Is the CCSD density matrix that of any state? Cyanoacetylene (HCCCN) with C3–N at 2.3 Å, (8e, 8o)

The model geometry is linear, with these bond lengths in Å: C1–C2 1.20; C2–C3 1.37; C3–N 1.15; C1–H 1.05. From there C3–N is set to 2.3 Å, the pieces moving rigidly. H is the Coulomb Hamiltonian of 8 electrons in the 8 natural orbitals of a ¹A₁ CASSCF/cc-pVDZ solution, with 9 inner orbitals (7 a₁, 1 b₁, 1 b₂) kept full. This finite model is defined by its integrals in double precision, and its lower bounds say nothing about the continuum.

Orbitals (C2v labels; main atomic weights):
1 (a₁): σ(C2–C3); C2 2p 34%, C3 2s 31%, C3 2p 17%
2 (a₁): σ(C3–N); N 2p 45%, C3 2p 28%
3 (b₁), 4 (b₂): π(C3–N); N 2p 54%, C3 2p 41%
5 (b₁), 6 (b₂): π*(C3–N); C3 2p 47%, N 2p 46%
7 (a₁): σ*(C3–N); N 2p 55%, C3 2s 24%
8 (a₁): σ*(C2–C3); C3 2p 33%, C2 2s 27%, C2 2p 20%

The determinant Φ with occupations |22220000⟩ lies at −167.8842 hartree. E is H's lowest singlet eigenvalue, in millihartree (mEh) from there, and −E will be called the correlation energy. Which positivity conditions do the CCSD moments break, and does that take the CCSD energy below E?

Energy bounds are rounded outwards (lower ones down, upper ones up), and the Hartree–Fock, MP2, CCSD and CCSD(T) energies towards E. The bounds' gaps, and the percentages that follow, come from the printed numbers.

⟨H⟩ is linear in the one- and two-electron density matrices (the moments), so its minimum under conditions that every state obeys is a lower bound, here certified in interval arithmetic. The minimizing moments are called the optimum. With annihilators a, occupations n = a†a and their total N, ⟨B†B⟩ ≥ 0 for any linear combination B of monomials aa (D), a†a† (Q) or a†a (G). For aaa (T1) or a†aa (T2), the three-electron terms cancel in ⟨B†B + BB†⟩ ≥ 0. The moments are spin-invariant, and obey the sum rules ⟨X(N − 8)⟩ = ⟨XS_z⟩ = 0 for X = 1 or a†a.

Full CI (492 ¹A₁ functions) gives a state Ψ with the leading weights |22220000⟩ 0.240, |22111100⟩ 0.134, |22022000⟩ 0.109, |22200200⟩ 0.109, |21121010⟩ 0.064, |21210110⟩ 0.064. Ψ proves E ≤ −496.953 and is numerically exact, so a lower bound's gap to that is its own slack. MP2, CCSD (iterated from the CISD amplitudes) and CCSD(T) are floating-point values for the same H, on the restricted Hartree–Fock solution that Φ relaxes to. Its HOMO–LUMO gap is 0.26 hartree. In mEh from Φ, it lies at −178.568, MP2 at −315.824, CCSD at −441.035 and CCSD(T) at −521.572. Counted from Hartree–Fock, as is usual, the correlation energy would be only 318.385 mEh, and the shares of −E below would be 1.6 times as large.

The CCSD moments are symmetrized matrix elements between its left (Λ) and right states. They obey the sum rules and give its energy, but since the two states differ, squares need not be positive. Like the optima, they are uncertified. In this selection, n with no arrow counts both spins, and S is an orbital's spin.
rounded mean of | Ψ | CCSD | DQG+T1+T2 | DQG
n₁ | 1.988 | 1.990 | 1.987 | 1.980
n₂ | 1.522 | 1.767 | 1.531 | 1.616
n₃ | 1.222 | 1.335 | 1.252 | 1.291
n₄ | 1.222 | 1.748 | 1.252 | 1.291
n₅ | 0.777 | 0.665 | 0.747 | 0.697
n₆ | 0.777 | 0.220 | 0.747 | 0.697
n₇ | 0.480 | 0.265 | 0.472 | 0.410
n₈ | 0.012 | 0.010 | 0.012 | 0.018
a†₅↑a†₅↓a₃↓a₃↑ | −0.343 | −0.450 | −0.344 | −0.309
a†₇↑a†₇↓a₂↓a₂↑ | −0.289 | −0.180 | −0.285 | −0.299
a†₈↑a†₈↓a₁↓a₁↑ | −0.058 | −0.055 | −0.058 | −0.073
S₃·S₄ | −0.090 | −0.012 | −0.090 | −0.091
S₃·S₆ | −0.075 | −0.019 | −0.061 | −0.150

An eigenvalue is the least value of a condition's mean square over B with coefficients of norm 1. For the CCSD moments:
condition | eigenvalue | its operator B
D | −0.13 | 0.91 a₆↓a₆↑ − 0.25 a₇↓a₇↑ + 0.25 a₄↓a₄↑ − 0.15 a₆↓a₄↑ + 0.15 a₆↑a₄↓ + …
Q | −0.11 | 0.92 a†₄↑a†₄↓ + 0.27 a†₆↑a†₆↓ + 0.15 a†₄↑a†₆↓ − 0.15 a†₄↓a†₆↑ + 0.11 a†₇↑a†₇↓ + …
G | −0.42 | 0.45 a†₄↑a₆↑ + 0.45 a†₄↓a₆↓ + 0.34 a†₂↑a₇↑ + 0.34 a†₂↓a₇↓ − 0.23 n₅↑ + …
T1 | −0.20 | 0.55 a₄↓a₄↑a₃↑ − 0.51 a₆↑a₄↓a₃↑ + 0.48 a₆↓a₄↑a₃↑ + 0.40 a₆↓a₆↑a₃↑ − 0.11 a₇↑a₃↑a₂↓ + …
T2 | −0.50 | 0.37 a†₄↓a₆↓a₂↑ − 0.32 a†₆↓a₇↑a₄↓ + 0.30 a†₄↑a₆↑a₂↑ − 0.23 a†₆↑a₇↑a₄↑ − 0.23 n₂↑a₇↑ + …

CCSD violates D, for example on orbitals 4 [π(C3–N)] and 6 [π*(C3–N)]. Take B₁ = a₄↓a₄↑ and B₂ = a₆↓a₆↑.
rounded mean of | Ψ | CCSD
B₁†B₁ = n₄↑n₄↓ | 0.475 | 0.774
B₂†B₂ = n₆↑n₆↓ | 0.252 | 0.010
B₁†B₂ = a†₄↑a†₄↓a₆↓a₆↑ | −0.343 | −0.318
In the last column the cross term's size exceeds the Cauchy–Schwarz limit √(0.774×0.010) = 0.088. For B = B₁ + 2B₂, ⟨B†B⟩ = 0.774 + 4×0.010 − 4×0.318 = −0.458, against 0.111 in Ψ.

CCSD violates Q, for example on orbitals 4 [π(C3–N)] and 6 [π*(C3–N)]. Take B₁ = a†₆↑a†₆↓ and B₂ = a†₄↑a†₄↓.
rounded mean of | Ψ | CCSD
B₁†B₁ = (1−n₆↑)(1−n₆↓) = 1 − n₆↑ − n₆↓ + n₆↑n₆↓ | 0.475 | 0.790
B₂†B₂ = (1−n₄↑)(1−n₄↓) = 1 − n₄↑ − n₄↓ + n₄↑n₄↓ | 0.253 | 0.026
B₁†B₂ = a₆↓a₆↑a†₄↑a†₄↓ = a†₄↑a†₄↓a₆↓a₆↑ | −0.343 | −0.318
In the last column the cross term's size exceeds the Cauchy–Schwarz limit √(0.790×0.026) = 0.143. For B = B₁ + 2B₂, ⟨B†B⟩ = 0.790 + 4×0.026 − 4×0.318 = −0.378, against 0.115 in Ψ.

CCSD violates G, for example on orbitals 6 [π*(C3–N)] and 7 [σ*(C3–N)]. Take B₁ = a†₆↑a₇↓ and B₂ = a†₇↑a₆↓.
rounded mean of | Ψ | CCSD
B₁†B₁ = (1−n₆↑)n₇↓ = n₇↓ − n₆↑n₇↓ | 0.111 | 0.032
B₂†B₂ = n₆↓(1−n₇↑) = n₆↓ − n₆↓n₇↑ | 0.259 | 0.009
B₁†B₂ = a†₇↓a₆↑a†₇↑a₆↓ = −a†₇↑a†₇↓a₆↓a₆↑ | −0.012 | −0.098
In the last column the cross term's size exceeds the Cauchy–Schwarz limit √(0.032×0.009) = 0.017. For B = B₁ + B₂, ⟨B†B⟩ = 0.032 + 0.009 − 2×0.098 = −0.155, against 0.346 in Ψ.

CCSD violates T1, for example on orbitals 2 [σ(C3–N)], 4 [π(C3–N)] and 6 [π*(C3–N)]. Take B₁ = a₄↓a₄↑a₂↑ and B₂ = a₆↓a₆↑a₂↑ (braces are anticommutators).
rounded mean of | Ψ | CCSD
{B₁†, B₁} = n₂↑n₄↑n₄↓ + (1−n₂↑)(1−n₄↑)(1−n₄↓) = 1 − n₂↑ − n₄↑ − n₄↓ + n₂↑n₄↑ + n₂↑n₄↓ + n₄↑n₄↓ | 0.450 | 0.763
{B₂†, B₂} = n₂↑n₆↑n₆↓ + (1−n₂↑)(1−n₆↑)(1−n₆↓) | 0.277 | 0.012
{B₁†, B₂} = [n₂↑ + (1−n₂↑)]a†₄↑a†₄↓a₆↓a₆↑ = a†₄↑a†₄↓a₆↓a₆↑ | −0.343 | −0.318
In the last column the cross term's size exceeds the Cauchy–Schwarz limit √(0.763×0.012) = 0.096. For B = B₁ + 2B₂, ⟨B†B + BB†⟩ = 0.763 + 4×0.012 − 4×0.318 = −0.461, against 0.186 in Ψ.

CCSD violates T2, for example on orbitals 2 [σ(C3–N)], 4 [π(C3–N)] and 6 [π*(C3–N)]. Take B₁ = a†₆↑a₄↑a₂↑ and B₂ = a†₄↓a₆↓a₂↑.
rounded mean of | Ψ | CCSD
{B₁†, B₁} = n₂↑n₄↑(1−n₆↑) + (1−n₂↑)(1−n₄↑)n₆↑ = n₆↑ + n₂↑n₄↑ − n₂↑n₆↑ − n₄↑n₆↑ | 0.486 | 0.756
{B₂†, B₂} = n₂↑(1−n₄↓)n₆↓ + (1−n₂↑)n₄↓(1−n₆↓) | 0.313 | 0.006
{B₁†, B₂} = [n₂↑ + (1−n₂↑)]a†₄↑a†₄↓a₆↓a₆↑ = a†₄↑a†₄↓a₆↓a₆↑ | −0.343 | −0.318
In the last column the cross term's size exceeds the Cauchy–Schwarz limit √(0.756×0.006) = 0.067. For B = B₁ + 2B₂, ⟨B†B + BB†⟩ = 0.756 + 4×0.006 − 4×0.318 = −0.492, against 0.366 in Ψ.

The lower bounds L are:
conditions | L | gap over −E | seconds
DQ | −2417.315 | 386% | 0.09
DQG | −519.026 | 4.4% | 0.2
DQG+T1 | −504.302 | 1.5% | 0.3
DQG+T1+T2 | −498.848 | 0.38% | 1.9
Each comes with an identity ⟨H⟩ − L = a sum of squares, which holds for any moments that obey the sum rules. Split by condition, the certificates found give, in mEh:
certificate | moments | D | Q | G | T1 | T2 | rounding | ⟨H⟩ − L
DQ | Ψ | 948.320 | 972.040 | – | – | – | 0.002 | 1920.362
DQ | CCSD | 983.419 | 992.861 | – | – | – | 0.000 | 1976.280
DQG | Ψ | 3.737 | 1.875 | 16.460 | – | – | 0.001 | 22.073
DQG | CCSD | 17.781 | 12.425 | 47.784 | – | – | 0.001 | 77.991
DQG+T1 | Ψ | 0.318 | 0.401 | 2.435 | 4.193 | – | 0.002 | 7.349
DQG+T1 | CCSD | 1.517 | 4.702 | 33.420 | 23.628 | – | 0.000 | 63.267
DQG+T1+T2 | Ψ | 0.225 | 0.077 | 0.342 | 0.128 | 1.122 | 0.001 | 1.895
DQG+T1+T2 | CCSD | 7.773 | 2.559 | 18.084 | 4.039 | 25.358 | 0.000 | 57.813

CCSD is at least 55.918 mEh above E (about 11% of −E), although no state has its moments. DQG already shows that CCSD(T) is below E, and DQG+T1+T2 puts it at least 22.724 mEh below (about 4.6% of −E). MP2 is at least 181.129 mEh above E (about 36% of −E).